Two fermions and an impurity in a one-dimensional trap

Two identical fermions A of mass 2 and an atom B of mass 1 move on a continuous line, each in a harmonic trap with ħ = ω = 1. Pairs repel by gδ(x − x′), with g(AB) = 1. E is the lowest level of even parity of the internal motion, without the centre of mass's ½.

Bounds are rounded outwards (lower ones down, upper ones up). Gaps come from the printed numbers.

In mass-scaled coordinates this is a plane oscillator, where a pair of reduced mass μ makes a δ line of strength γ = g√μ: 1√(2/3) = 0.81650 for AB. Each ordering fills a wedge of angle φ, with cos²φ = 1 × (2/3)/2² = 1/6 (65.905°) for AAB and cos²φ = (2/3) × (2/3)/1² = 4/9 (48.190°) for ABA. Free levels are 3, 5, 5, 7, 7, 7, 9, 9, …, and hard cores on all three pairs give 1 + 180°/65.905° in AAB, so 3 ≤ E ≤ 3.732.

In the free state with (1, 1) quanta along and across AA, √π V = 2 × 0.81650 × 5/12 ≈ 0.680, so first order estimates 3 + 0.680/√π = 3.384.

Weinstein weakens each line by letting it act on only n Hermite modes. With G their free resolvent, each negative eigenvalue of 1/γ + G(ε) is a level lifted above ε. Take ε = 3.1 and the mode exp(−x²/2), which leaves 2.6 for the motion across. On one line G = Γ(−1.05)/2Γ(−0.55) = −2.74516. Between lines √π G = Σⱼ C(2j, j) 4⁻ʲ cos²ʲφ/(2j + 1 − ε):
AB and the other AB: −1/2.1 − (2/9)/0.1 + (2/27)/1.9 + (20/729)/3.9 + (70/6561)/5.9 + …, so the whole series gives G = −1.49497.
On the normalized difference of the AB modes, 1/γ + G = 1.22474 − 2.74516 + 1.49497 ≈ −0.025. Of one free level under 3.1, none can stay, so E ≥ 3.1. At 3.15, 0.500 lifts zero of one, too few.

Rayleigh–Ritz with polynomials in each wedge's polar coordinates gives upper bounds. Gaps are relative to the shift from 3, about 0.268.
n | trial functions | lower | upper | gap | time
1 | hard cores | 3.10 | 3.74 | 239% | 30 ms
2 | 10 | 3.2675 | 3.2763 | 3.3% | 40 ms
4 | 36 | 3.2676072 | 3.2676171 | 0.0037% | 40 ms
8 | 78 | 3.26760980 | 3.26761002 | 8.2×10⁻⁵% | 50 ms
So 3.26760980 ≤ E ≤ 3.26761002.

The same methods enclose the other low levels of this symmetry.
level | free | bounds (lower at n = 8) | all cores hard
second | 5 | [5.229035, 5.229036] | 3 + 180°/65.905° ≈ 5.731 in AAB
third | 5 | [5.463608, 5.463609] | 1 + 360°/65.905° ≈ 6.462 in AAB
fourth | 7 | [7.145596, 7.145597] | 5 + 180°/65.905° ≈ 7.731 in AAB
fifth | 7 | [7.204137, 7.204140] | 3 + 360°/65.905° ≈ 8.462 in AAB
sixth | 7 | [7.456440, 7.456441] | 1 + 360°/48.190° ≈ 8.470 in ABA

Scaling all couplings:
g(AB) | lower at n = 16 | upper
0.1 | 3.0369002 | 3.0369003
0.5 | 3.1587001 | 3.1587002
2 | 3.4015253 | 3.4015255
10 | 3.6371412 | 3.6371417